Casimir inequalities for a spin-(1, ½) Heisenberg strip with two sites and one pentagon per cell

Each cell n ∈ ℤ has spins aₙ and bₙ of lengths 1 and ½ (ħ = 1), and

H = Σₙ [aₙ·bₙ + 2 aₙ·aₙ₊₁ + bₙ·bₙ₊₂].

Bound the ground-state energy per cell, e, in exact rationals by adding angular momenta.

Bounds and percentage ranges are rounded outwards (lower ends down, upper ends up). The gap and percentages come from the printed bounds.

Averaged over n, let x = ⟨aₙ·bₙ⟩, y = ⟨aₙ·aₙ₊₁⟩ and z = ⟨bₙ·bₙ₊₂⟩, so that e = x + 2y + z. A block here is two groups of spins, with one coupling inside each and one between them. The pairs in a group of total length A add up to [A(A + 1) − Σs(s + 1)]/2, and groups of lengths A ≥ B have a scalar product in [−B(A + 1), AB]. A block's lowest level, averaged over its images under the lattice's symmetries, is a linear inequality on the means, and a linear program combines these.

Single bonds give x ≥ −1, y ≥ −2 and z ≥ −3/4, so e ≥ −1 − 4 − 3/4 = −23/4 = −5.75.

Blocks of three spins:
- b₃·(b₁ + a₃) ≥ −½×(3/2 + 1), so x + z ≥ −5/4 (the last optimum had −7/4).
- a₂·(a₁ + a₃) ≥ −1×(2 + 1), so y ≥ −3/2 (was −2).
Then e = (x + z) + 2y ≥ −5/4 − 3 = −17/4 = −4.25. An optimal point is x = −1, y = −3/2, z = −1/4.

Blocks of four spins:
- a₂·(a₁ + b₂ + a₃) ≥ −1×(5/2 + 1), so x + 2y ≥ −7/2 (was −4).
- b₃·(b₁ + a₃ + b₅) ≥ −½×(2 + 1), so x + 2z ≥ −3/2.
Then e = (1/2)(x + 2y) + (1/2)(x + 2z) + y ≥ −7/4 − 3/4 − 3/2 = −4. An optimal point is x = −1/2, y = −3/2, z = −1/2. Such blocks of five or six gain nothing in x, y and z alone.

Bring in the uncoupled p = ⟨aₙ·bₙ₊₁ + bₙ·aₙ₊₁⟩/2 and q = ⟨aₙ·aₙ₊₂⟩, which must cancel in the end:
- With a₁ + b₂ + a₃ of length ½, 3/2 or 5/2, 5 a₂·(a₁ + b₂ + a₃) + 2 (a₁·b₂ + a₁·a₃ + b₂·a₃) is at least −5 − 4 = −9, −25/2 − 1 = −27/2 or −35/2 + 4 = −27/2, so 5x + 10y + 4p + 2q ≥ −27/2.
- b₃·(b₁ + b₅) ≥ −½×(1 + 1), so z ≥ −1/2.
- With b₁ + b₃ of length 0 or 1, −a₂·(b₁ + b₃) + b₁·b₃ is at least 0 − 3/4 = −3/4 or −1 + 1/4 = −3/4, so z − 2p ≥ −3/4.
- a₁·a₃ ≤ 1×1, so q ≤ 1.
Then e = (1/5)(5x + 10y + 4p + 2q) + (3/5)z + (2/5)(z − 2p) − (2/5)q ≥ −27/10 − 3/10 − 3/10 − 2/5 = −37/10 = −3.7. An optimal point is x = −1/2, y = −27/20, z = −1/2, p = 1/8, q = 1.

All two-group blocks of up to six among nine consecutive spins (ordered a₁, b₁, a₂, …), with 13 unknowns, give e ≥ −3.6990 from 10 inequalities, a separate certificate that is not printed. The uncoupled p and q were picked with hindsight, by trying subsets of the means in this program's certificate.

From above, take products of blocks in which two groups at full length are coupled to their least total spin. The projection theorem gives the moments, and a bond between blocks has their product. Periods of 1, 2, 3 and 4 cells were searched.
- Single spins, repeated every two cells: point a₁, b₂ up and b₁, a₂ down. Then x = −1/2, y = −1 and z = 1/4, so e ≤ −9/4 = −2.25.
- Pairs, repeated every four cells: couple b₁ with b₃ to a singlet, so that ⟨b₁·b₃⟩ = −3/4; likewise b₂ with b₄; point a₁, a₃ up and a₂, a₄ down. Then x = 0, y = −1 and z = (−2×3/4 + 2×0)/4 = −3/8, so e ≤ −19/8 = −2.375.
- Up to five spins, repeated every four cells: couple a₂ + a₄ (spin 2) with a₃ to total spin 1, pointing down, so that, for example, ⟨a₂·a₃⟩ = −3/2, ⟨aᶻ₂⟩ = −3/4 and ⟨aᶻ₃⟩ = 1/2; couple b₂ with b₄ to a singlet, so that ⟨b₂·b₄⟩ = −3/4; point a₁, b₃ up and b₁ down. Then x = (−1/2 + 2×0 + 1/4)/4 = −1/16, y = (−2×3/4 − 2×3/2)/4 = −9/8 and z = (−2×1/4 − 3/4 + 0)/4 = −5/16, so e ≤ −21/8 = −2.625.

Numerically, weighted clusters of 10 spins certify e ≥ −3.500 (0.3 s for the best cluster tried), and a matrix-product state of bond dimension 32 certifies e ≤ −3.306 (1 s). The gap between the rational bounds −3.6990 (from all two-group blocks) and −21/8 is 1.07, about 32% of |e| ≈ 3.306. By the numerical bounds, the rational lower bound's own error is 18 to 37% of that gap.

The matrix-product state has x = −0.167, y = −1.369, z = −0.402, p = 0.076 and q = 0.721 (uncertified). Its excess over −37/10, which includes its own error, is the sum of each inequality's slack times its multiplier:

inequality | slack | multiplier | product
5x + 10y + 4p + 2q ≥ −27/2 | 0.721 | 1/5 | 0.144
z ≥ −1/2 | 0.098 | 3/5 | 0.059
z − 2p ≥ −3/4 | 0.196 | 2/5 | 0.078
q ≤ 1 | 0.279 | 2/5 | 0.112

These products, from the rounded means, add up to 0.393.

With coupling J on the x and z bonds, e = Jx + 2y + Jz. Leaving out the uncoupled pairs, the inequalities above give:

J | optimal x, y, z | e ≥
0 to 2 | −1/2, −3/2, −1/2 | −3 − J
2 to 8 | −1, −5/4, −1/4 | −5/2 − (5/4)J